Three different atoms in a one-dimensional trap

Atoms A, B and C of masses 1, 2 and 2 move on a continuous line, each in a harmonic trap with ħ = ω = 1. Pairs repel by gδ(x − x′), with g(AB) = 2, g(AC) = 5 and g(BC) = 10. E is the second level of odd parity of the internal motion, without the centre of mass's ½.

Bounds are rounded outwards (lower ones down, upper ones up). Gaps come from the printed numbers.

In mass-scaled coordinates this is a plane oscillator, where a pair of reduced mass μ makes a δ line of strength γ = g√μ: 2√(2/3) = 1.6330 for AB, 5√(2/3) = 4.0825 for AC and 10√1 = 10.000 for BC. Each ordering fills a wedge of angle φ, with cos²φ = (2/3) × (2/3)/1² = 4/9 (48.190°) for BAC, cos²φ = (2/3) × 1/2² = 1/6 (65.905°) for ABC and cos²φ = (2/3) × 1/2² = 1/6 (65.905°) for ACB. Free levels are 2, 2, 4, 4, 4, 4, 6, 6, …, and hard cores on all three pairs give 1 + 180°/65.905° in ACB, so 2 ≤ E ≤ 3.732.

In the free states with (1, 0) and (0, 1) quanta along and across AB, √π V = 1.6330 × [[1, 0], [0, 0]] + 4.0825 × [[4/9, 0.4969], [0.4969, 5/9]] + 10.000 × [[1/6, −0.3727], [−0.3727, 5/6]] ≈ [[5.114, −1.698], [−1.698, 10.601]], with eigenvalues 4.631 and 11.084, so first order estimates 2 + 11.084/√π = 8.253, beyond even the hard-core value.

Weinstein weakens each line by letting it act on only n Hermite modes. With G their free resolvent, each negative eigenvalue of 1/γ + G(ε) is a level lifted above ε. Take ε = 3.31 and the mode x exp(−x²/2), which leaves 1.81 for the motion across. On one line G = Γ(−0.655)/2Γ(−0.155) = 0.2737. Between lines whose directions differ by θ, √π G = Σⱼ C(2j, j) 4⁻ʲ cos²ʲ⁻¹θ (cos²θ − 2j sin²θ)/(2j + 2 − ε):
AB and AC, θ = 48.190°: √(4/9) × [−1/1.31 − (1/3)/0.69 − (8/27)/2.69 − (130/729)/4.69 − (70/729)/6.69 + …], so the whole series gives G = −0.5335
AB and BC, θ = 65.905°: √(1/6) × [−1/1.31 − (3/4)/0.69 − (19/96)/2.69 − (145/3456)/4.69 − 0.00823/6.69 + …], so G = −0.4455
AC and BC, θ = 180° − 65.905°: −√(1/6) × [−1/1.31 − (3/4)/0.69 − (19/96)/2.69 − (145/3456)/4.69 − 0.00823/6.69 + …], so G = 0.4455.
On AB, AC and BC, 1/γ + G = [[0.6124 + 0.2737, −0.5335, −0.4455], [−0.5335, 0.2449 + 0.2737, 0.4455], [−0.4455, 0.4455, 0.1000 + 0.2737]], with eigenvalues −0.0053, 0.197 and 1.59. Of two free levels under 3.31, one can stay, so E ≥ 3.31. At 3.36, [[0.936, −0.538, −0.459], [−0.538, 0.569, 0.459], [−0.459, 0.459, 0.424]] lifts zero of two, too few.

Rayleigh–Ritz with polynomials in each wedge's polar coordinates gives upper bounds. Gaps are relative to the shift from 2, about 1.41.
n | trial functions | lower | upper | gap | time
1 | hard cores | 3.31 | 3.74 | 30% | 90 ms
2 | 18 | 3.407 | 3.435 | 2.0% | 0.13 s
4 | 60 | 3.41319 | 3.41381 | 0.044% | 0.16 s
8 | 126 | 3.413714 | 3.413791 | 0.0055% | 0.22 s
16 | 270 | 3.413779 | 3.413791 | 0.00085% | 0.38 s
32 | 432 | 3.4137886 | 3.4137905 | 0.00013% | 0.91 s
So 3.4137886 ≤ E ≤ 3.4137905. Eight modes give 3.413 without AB (whose trial ⟨V⟩ is 0.001), 3.204 without AC (whose trial ⟨V⟩ is 0.202) and 3.218 without BC (whose trial ⟨V⟩ is 0.101).

The same methods enclose the other low levels of this symmetry.
level | free | bounds (lower at n = 8) | all cores hard
lowest | 2 | [3.134669, 3.134727] | 1 + 180°/65.905° ≈ 3.731 in ABC
third | 4 | [4.181482, 4.181489] | 1 + 180°/48.190° ≈ 4.735 in BAC
fourth | 4 | [5.05737, 5.05760] | 3 + 180°/65.905° ≈ 5.731 in ABC
fifth | 4 | [5.35386, 5.35419] | 3 + 180°/65.905° ≈ 5.731 in ACB
sixth | 4 | [5.786210, 5.786213] | 1 + 360°/65.905° ≈ 6.462 in ABC

Scaling all couplings:
g(AB), g(AC), g(BC) | lower at n = 16 | upper
0.2, 0.5, 1 | 2.4694661 | 2.4694669
1, 2.5, 5 | 3.1575544 | 3.1575623
4, 10, 20 | 3.575250 | 3.575262
20, 50, 100 | 3.7031633 | 3.7031723